The one-dimensional soft-Coulomb model of H₄

Four electrons on a continuous line repel by w(r) = 1/√(r² + 0.25), in atomic units. Fixed nuclei of charges 1, 1, 1 and 1 at x = −2.75, −0.75, 0.75 and 2.75 attract each with v(x) = −1/√((x + 2.75)² + 0.25) − 1/√((x + 0.75)² + 0.25) − 1/√((x − 0.75)² + 0.25) − 1/√((x − 2.75)² + 0.25). E is the lowest singlet, and E′ the lowest triplet. Nuclear repulsion is not included.

Bounds, including those on v and orbital energies, are rounded outwards (lower ones down, upper ones up). Gaps come from the printed numbers.

Cutting the line at ±10 with Neumann conditions can only lower E, and v ≥ −0.417 outside. With one, two, three or four electrons out there, their repulsion dropped and the rest bounded as below, the energy is at least −6.445 − 0.417 = −6.862, −4.994 − 2 × 0.417 = −5.828, −2.907 − 3 × 0.417 = −4.158 or −4 × 0.417 = −1.668. So a lower bound for |x| < 10 holds on the whole line, up to −6.862.

At the nuclei, v(0.75) = −1/√12.5 − 1/√2.5 − 2 − 1/√4.25 = −3.400 and v(2.75) = −1/√30.5 − 1/√12.5 − 1/√4.25 − 2 = −2.949. Inside the cuts, orbitals 1 to 6 have energies of at least −2.907, −2.420, −2.106, −1.721, −1.062, −0.802. Dropping w gives E ≥ −2 × 2.907 − 2 × 2.420 = −10.654.

A preliminary trial state gives E ≤ −7.25. Bazley's inequality w ≥ P[P(w + c)⁻¹P]⁻¹P − c holds for any projection P and shift c > 0. If P keeps the orbital products with energy under the cutoff −7.25 + 6c, all others stay at or above −7.25, and a finite matrix gives the bound. Projected singly, the pairs in the orbitals (1,1,2,2), even or odd under exchange, would trade means for harmonic means:
pair | number | ⟨w⟩ | 1/⟨1/(w + 0.02)⟩ − 0.02
(1,1) even | 1 | 1.052 | 0.784
(1,2) odd | 3 | 0.704 − 0.218 ≈ 0.486 | 0.403
(1,2) even | 1 | 0.704 + 0.218 ≈ 0.922 | 0.649
(2,2) even | 1 | 0.720 | 0.422
First order is about −10.654 + 1.052 + 3 × 0.486 + 0.922 + 0.720 ≈ −6.502. The cutoff −7.13 keeps 128 singlets and gives −7.329. The best trial state's main configurations in the first eight orbitals have these uncertified weights.
orbitals | energy | in that matrix's lowest state | in the best trial state
(1,1,2,2) | −2 × 2.907 − 2 × 2.420 = −10.654 | 0.4524 | 0.4299
(1,1,2,4) | −2 × 2.907 − 2.420 − 1.721 = −9.955 | 0.2122 | 0.2091
(1,1,3,3) | −2 × 2.907 − 2 × 2.106 = −10.026 | 0.1555 | 0.1523
(1,2,2,3) | −2.907 − 2 × 2.420 − 2.106 = −9.853 | 0.0946 | 0.1025
(1,1,3,5) | −2 × 2.907 − 2.106 − 1.062 = −8.982 | 0.0170 | 0.0185
(1,1,4,4) | −2 × 2.907 − 2 × 1.721 = −9.256 | 0.0145 | 0.0145
(1,1,2,6) | −2 × 2.907 − 2.420 − 0.802 = −9.036 | 0.0122 | 0.0137
all others | – | 0.0416 | 0.0595

Rayleigh–Ritz with walls at ±10 gives upper bounds, and gaps are relative to w's effect, 3.38.
c | cutoff | Neumann states | lower | upper | gap | time
0.02 | −7.13 | 128 | −7.329 | −7.261 | 2.0% | 0.32 s
0.2 | −6.05 | 335 | −7.304 | −7.269 | 1.0% | 0.60 s
0.5 | −4.25 | 1170 | −7.289 | −7.275 | 0.41% | 2.8 s
So −7.289 ≤ E ≤ −7.275. Removing electrons in turn (the least spin is lowest, by Lieb–Mattis) leaves H₄⁺ in [−6.4429, −6.4401], costing 0.8321 to 0.8489, then H₄²⁺ in [−4.99320, −4.99318], costing 1.44690 to 1.44972, then H₄³⁺ in [−2.90640, −2.90639], costing 2.08678 to 2.08681.

The same method encloses the other state.
state | bound without w (inside the cuts) | main orbitals and weight | lower | upper | minus E
lowest triplet | −10.340 | (1,1,2,3), 64% | −7.223 | −7.208 | [0.052, 0.081]

Moving the four nuclei gives:
spacings | nuclear repulsion | that plus E | E′ − E (≥ 0 by Lieb–Mattis)
1, 0.5, 1 | w(0.5) + 2w(1) + 2w(1.5) + w(2.5) = 4.8602 | [−4.789, −4.754] | [0.301, 0.390]
1.5, 1, 1.5 | w(1) + 2w(1.5) + 2w(2.5) + w(4) = 3.1919 | [−5.070, −5.032] | [0.139, 0.216]
2, 1.5, 2 | w(1.5) + 2w(2) + 2w(3.5) + w(5.5) = 2.3494 | [−4.940, −4.925] | [0.052, 0.081]
2.5, 2, 2.5 | w(2) + 2w(2.5) + 2w(4.5) + w(7) = 1.8538 | [−4.817, −4.798] | [0.004, 0.042]
3.5, 3, 3.5 | w(3) + 2w(3.5) + 2w(6.5) + w(10) = 1.3011 | [−4.7103, −4.7070] | [0, 0.0058]
So along this path the total has a local minimum between (1, 0.5, 1) and (2, 1.5, 2).